Bottom of the lowest band, from local energies, in an oblique lattice with plane group p2

A particle in the infinite continuum has H = −∇² + V, where

V = 0.4 C₁ + 0.2 C₂ − 0.3 C₃
C₁ = cos x
C₂ = cos y
C₃ = cos(x − y)

The coordinates are the phases bᵢ·r of the cell's reciprocal basis, so ∇² = ∂x² + 0.5∂x∂y + 1.5∂y², with energies in units of ħ²b₁²/2m. Reciprocal vectors G = (h, j) have integer entries, and |G|² = h² + 0.5hj + 1.5j². Bound the least energy E₀, which is measured from V's mean.

Bounds are rounded outwards (lower ones down, upper ones up). Percentages come from the printed numbers.

Term by term, V ≥ v = −(0.4×1 + 0.2×1 + 0.3×1) = −0.9. To improve on E₀ ≥ −0.9, write H = (∇ + ∇S)†·(∇ + ∇S) + ε, with S real and periodic. Here ε = V + ∇²S − |∇S|² is the local energy of exp(−S). The first term is nonnegative and annihilates exp(−S), so min ε ≤ E₀ ≤ max ε (Barta).

Build S from C₁, C₂ and C₃. Each symmetrized wave C below has −∇²C = tC, so its coefficient in ∇Cᵢ·∇Cⱼ is that in CᵢCⱼ times (tᵢ + tⱼ − t)/2.

wave | t | size at most
C₁ | 1 | 1
C₂ | 1.5 | 1
C₃ | 2 | 1
C₄ = cos(x + y) | 3 | 1
C₅ = cos 2x | 4 | 1
C₆ = cos(2x − y) | 4.5 | 1
C₇ = cos(x − 2y) | 6 | 1
C₈ = cos 2y | 6 | 1
C₉ = cos(2x − 2y) | 8 | 1

C₁² = 1/2 + (1/2) C₅, so |∇C₁|² = 1/2 − (1/2) C₅
C₁C₂ = (1/2) C₃ + (1/2) C₄, so ∇C₁·∇C₂ = (1/8) C₃ − (1/8) C₄
C₁C₃ = (1/2) C₂ + (1/2) C₆, so ∇C₁·∇C₃ = (3/8) C₂ − (3/8) C₆
C₂² = 1/2 + (1/2) C₈, so |∇C₂|² = 3/4 − (3/4) C₈
C₂C₃ = (1/2) C₁ + (1/2) C₇, so ∇C₂·∇C₃ = (5/8) C₁ − (5/8) C₇
C₃² = 1/2 + (1/2) C₉, so |∇C₃|² = 1 − C₉

For S = s₁C₁ + s₂C₂ + s₃C₃, ε has mean −0.5 s₁² − 0.75 s₂² − s₃², and its terms include C₁ times 0.4 − s₁ − 1.25 s₂s₃, C₂ times 0.2 − 1.5 s₂ − 0.75 s₁s₃ and C₃ times −0.3 − 2 s₃ − 0.25 s₁s₂.

The coefficients 0.4, 2/15 and −0.15 would make ∇²S cancel V. Tuned for a term-by-term estimate, S = 0.36 C₁ + 0.16 C₂ − 0.15 C₃ gives
ε = −0.1065 + 0.07 C₁ + 0.0005 C₂ − 0.0144 C₃ + 0.0144 C₄ + 0.0648 C₅ − 0.0405 C₆ − 0.03 C₇ + 0.0192 C₈ + 0.0225 C₉.
The waves add up to at most 0.2763 in size, so E₀ ≥ −0.383.

Tuned for the true minimum, S = 0.32 C₁ + 0.15 C₂ − 0.13 C₃ gives
ε = −0.084975 + 0.104375 C₁ + 0.0062 C₂ − 0.052 C₃ + 0.012 C₄ + 0.0512 C₅ − 0.0312 C₆ − 0.024375 C₇ + 0.016875 C₈ + 0.0169 C₉.
At (π/2, π/2), ε ≈ −0.200, and subdivision proves −0.216 ≤ ε ≤ 0.15 everywhere.

Since min ε is concave in S, it can be maximized numerically, and then proved by subdivision. The listed waves join S in order of their terms' sizes in the last ε above. The shortfall is measured from the upper end of −0.126674 ≤ E₀ ≤ −0.126673, which Ritz's method and a Schur complement give in 470 fully symmetric functions (the ground state is positive, so it has that symmetry).

waves in S | rounded coefficients of C₁, C₂, C₃ | E₀ ≥ | relative shortfall | time
C₁, C₂ and C₃ | 0.32, 0.14, −0.13 | −0.2125 | 68% | 30 ms
+ C₅, C₆ | 0.38, 0.14, −0.14 | −0.1820 | 44% | 38 ms
+ C₄, C₇, C₈, C₉ | 0.38, 0.16, −0.15 | −0.1449 | 14% | 52 ms
+ 9 more from the previous row's ε | 0.40, 0.16, −0.15 | −0.1303 | 2.9% | 0.1 s
+ 18 more from the previous row's ε | 0.41, 0.16, −0.15 | −0.12689 | 0.17% | 0.4 s

Add one wave to C₁, C₂ and C₃ and optimize again. C₅ with a rounded coefficient of 0.0099 gives E₀ ≥ −0.1920 (removing 24% of the shortfall), C₆ with −0.0058 gives −0.2098 (3.1%), C₇ with −0.0047 gives −0.1965 (19%) and C₈ with 0.0025 gives −0.2086 (4.5%). C₄ and C₉ each remove little or nothing.

Second-order perturbation theory gives −0.4²×(1/2)/1 − 0.2²×(1/2)/1.5 − 0.3²×(1/2)/2 ≈ −0.1158, which is provably too high, by about 8.6% of |E₀|.